Supersymmetric fermions on an open ladder of three rungs

Spinless fermions may not occupy both ends of a bond, and the bonds are 1–2, 1–3, 2–4, 3–4, 3–5, 4–6, 5–6. Pᵢ projects on the states with all neighbours of i empty, and H = Σᵢ λᵢ²Pᵢ + Σ λᵢλⱼ(Pᵢc†ᵢcⱼPⱼ + h.c.), the second sum over bonds. Find the lowest eigenvalue E₀, and the particle numbers N at which it occurs, for
  (a) λ = (1, 1, 2, 2, 1, 1)
  (b) λ = (1, 1, 1, 1, 1, 1)
  (c) λ = (3, 3, 1, 1, 3, 3)
  (d) λ = (2, 2, 1, 1, 2, 2)

(a) Q = Σ λᵢcᵢPᵢ has Q² = 0 and QQ† + Q†Q = H. So H ≥ 0, and Q pairs every state of positive energy with one of the other parity. Counting configurations by N gives Witten's index 1 − 6 + 8 − 2 = 1, so E₀ = 0. With kets listing the occupied sites, created in ascending order, Q|i⟩ = λᵢ|∅⟩ and
  Q|14⟩ = −2|1⟩ + |4⟩; Q|15⟩ = −|1⟩ + |5⟩; Q|16⟩ = −|1⟩ + |6⟩; Q|23⟩ = −2|2⟩ + |3⟩; Q|25⟩ = −|2⟩ + |5⟩; Q|26⟩ = −|2⟩ + |6⟩; Q|36⟩ = −|3⟩ + 2|6⟩; Q|45⟩ = −|4⟩ + 2|5⟩
  Q|145⟩ = |14⟩ − 2|15⟩ + |45⟩; Q|236⟩ = |23⟩ − 2|26⟩ + |36⟩
On N = 1 to 3, Q has the ranks 1, 5, 2, whatever the λ, as rescaling each ket by the product of its λᵢ shows. A sector has as many zero-energy states as configurations, minus the ranks of Q into it and out of it. At N = 2 the number of zero-energy states is 8 − 5 − 2 = 1, namely |14⟩ + |15⟩ − 3|16⟩ + |23⟩ − 3|25⟩ + |26⟩ + |36⟩ + |45⟩. On that state Q gives the coefficients −2 − 1 + 3 on |1⟩, −2 + 3 − 1 on |2⟩, 1 − 1 on |3⟩, 1 − 1 on |4⟩, 1 − 3 + 2 on |5⟩, −3 + 1 + 2 on |6⟩, and Q† gives 1 − 2 + 1 on |145⟩, 1 − 2 + 1 on |236⟩. All these sums vanish. So E₀ = 0, and it occurs only at N = 2.

(b) Now
  Q|14⟩ = −|1⟩ + |4⟩; Q|15⟩ = −|1⟩ + |5⟩; Q|16⟩ = −|1⟩ + |6⟩; Q|23⟩ = −|2⟩ + |3⟩; Q|25⟩ = −|2⟩ + |5⟩; Q|26⟩ = −|2⟩ + |6⟩; Q|36⟩ = −|3⟩ + |6⟩; Q|45⟩ = −|4⟩ + |5⟩
  Q|145⟩ = |14⟩ − |15⟩ + |45⟩; Q|236⟩ = |23⟩ − |26⟩ + |36⟩
On N = 1 to 3, Q has the ranks 1, 5, 2. At N = 2 the number of zero-energy states is 8 − 5 − 2 = 1, namely |14⟩ + 2|15⟩ − 3|16⟩ + |23⟩ − 3|25⟩ + 2|26⟩ + |36⟩ + |45⟩. On that state Q gives the coefficients −1 − 2 + 3 on |1⟩, −1 + 3 − 2 on |2⟩, 1 − 1 on |3⟩, 1 − 1 on |4⟩, 2 − 3 + 1 on |5⟩, −3 + 2 + 1 on |6⟩, and Q† gives 1 − 2 + 1 on |145⟩, 1 − 2 + 1 on |236⟩. All these sums vanish. So E₀ = 0, and it occurs only at N = 2.

(c) Now
  Q|14⟩ = −|1⟩ + 3|4⟩; Q|15⟩ = −3|1⟩ + 3|5⟩; Q|16⟩ = −3|1⟩ + 3|6⟩; Q|23⟩ = −|2⟩ + 3|3⟩; Q|25⟩ = −3|2⟩ + 3|5⟩; Q|26⟩ = −3|2⟩ + 3|6⟩; Q|36⟩ = −3|3⟩ + |6⟩; Q|45⟩ = −3|4⟩ + |5⟩
  Q|145⟩ = 3|14⟩ − |15⟩ + 3|45⟩; Q|236⟩ = 3|23⟩ − |26⟩ + 3|36⟩
On N = 1 to 3, Q has the ranks 1, 5, 2. At N = 2 the number of zero-energy states is 8 − 5 − 2 = 1, namely 3|14⟩ + 18|15⟩ − 19|16⟩ + 3|23⟩ − 19|25⟩ + 18|26⟩ + 3|36⟩ + 3|45⟩. On that state Q gives the coefficients −3 − 54 + 57 on |1⟩, −3 + 57 − 54 on |2⟩, 9 − 9 on |3⟩, 9 − 9 on |4⟩, 54 − 57 + 3 on |5⟩, −57 + 54 + 3 on |6⟩, and Q† gives 9 − 18 + 9 on |145⟩, 9 − 18 + 9 on |236⟩. All these sums vanish. So E₀ = 0, and it occurs only at N = 2.

(d) Now
  Q|14⟩ = −|1⟩ + 2|4⟩; Q|15⟩ = −2|1⟩ + 2|5⟩; Q|16⟩ = −2|1⟩ + 2|6⟩; Q|23⟩ = −|2⟩ + 2|3⟩; Q|25⟩ = −2|2⟩ + 2|5⟩; Q|26⟩ = −2|2⟩ + 2|6⟩; Q|36⟩ = −2|3⟩ + |6⟩; Q|45⟩ = −2|4⟩ + |5⟩
  Q|145⟩ = 2|14⟩ − |15⟩ + 2|45⟩; Q|236⟩ = 2|23⟩ − |26⟩ + 2|36⟩
On N = 1 to 3, Q has the ranks 1, 5, 2. At N = 2 the number of zero-energy states is 8 − 5 − 2 = 1, namely 2|14⟩ + 8|15⟩ − 9|16⟩ + 2|23⟩ − 9|25⟩ + 8|26⟩ + 2|36⟩ + 2|45⟩. On that state Q gives the coefficients −2 − 16 + 18 on |1⟩, −2 + 18 − 16 on |2⟩, 4 − 4 on |3⟩, 4 − 4 on |4⟩, 16 − 18 + 2 on |5⟩, −18 + 16 + 2 on |6⟩, and Q† gives 4 − 8 + 4 on |145⟩, 4 − 8 + 4 on |236⟩. All these sums vanish. So E₀ = 0, and it occurs only at N = 2.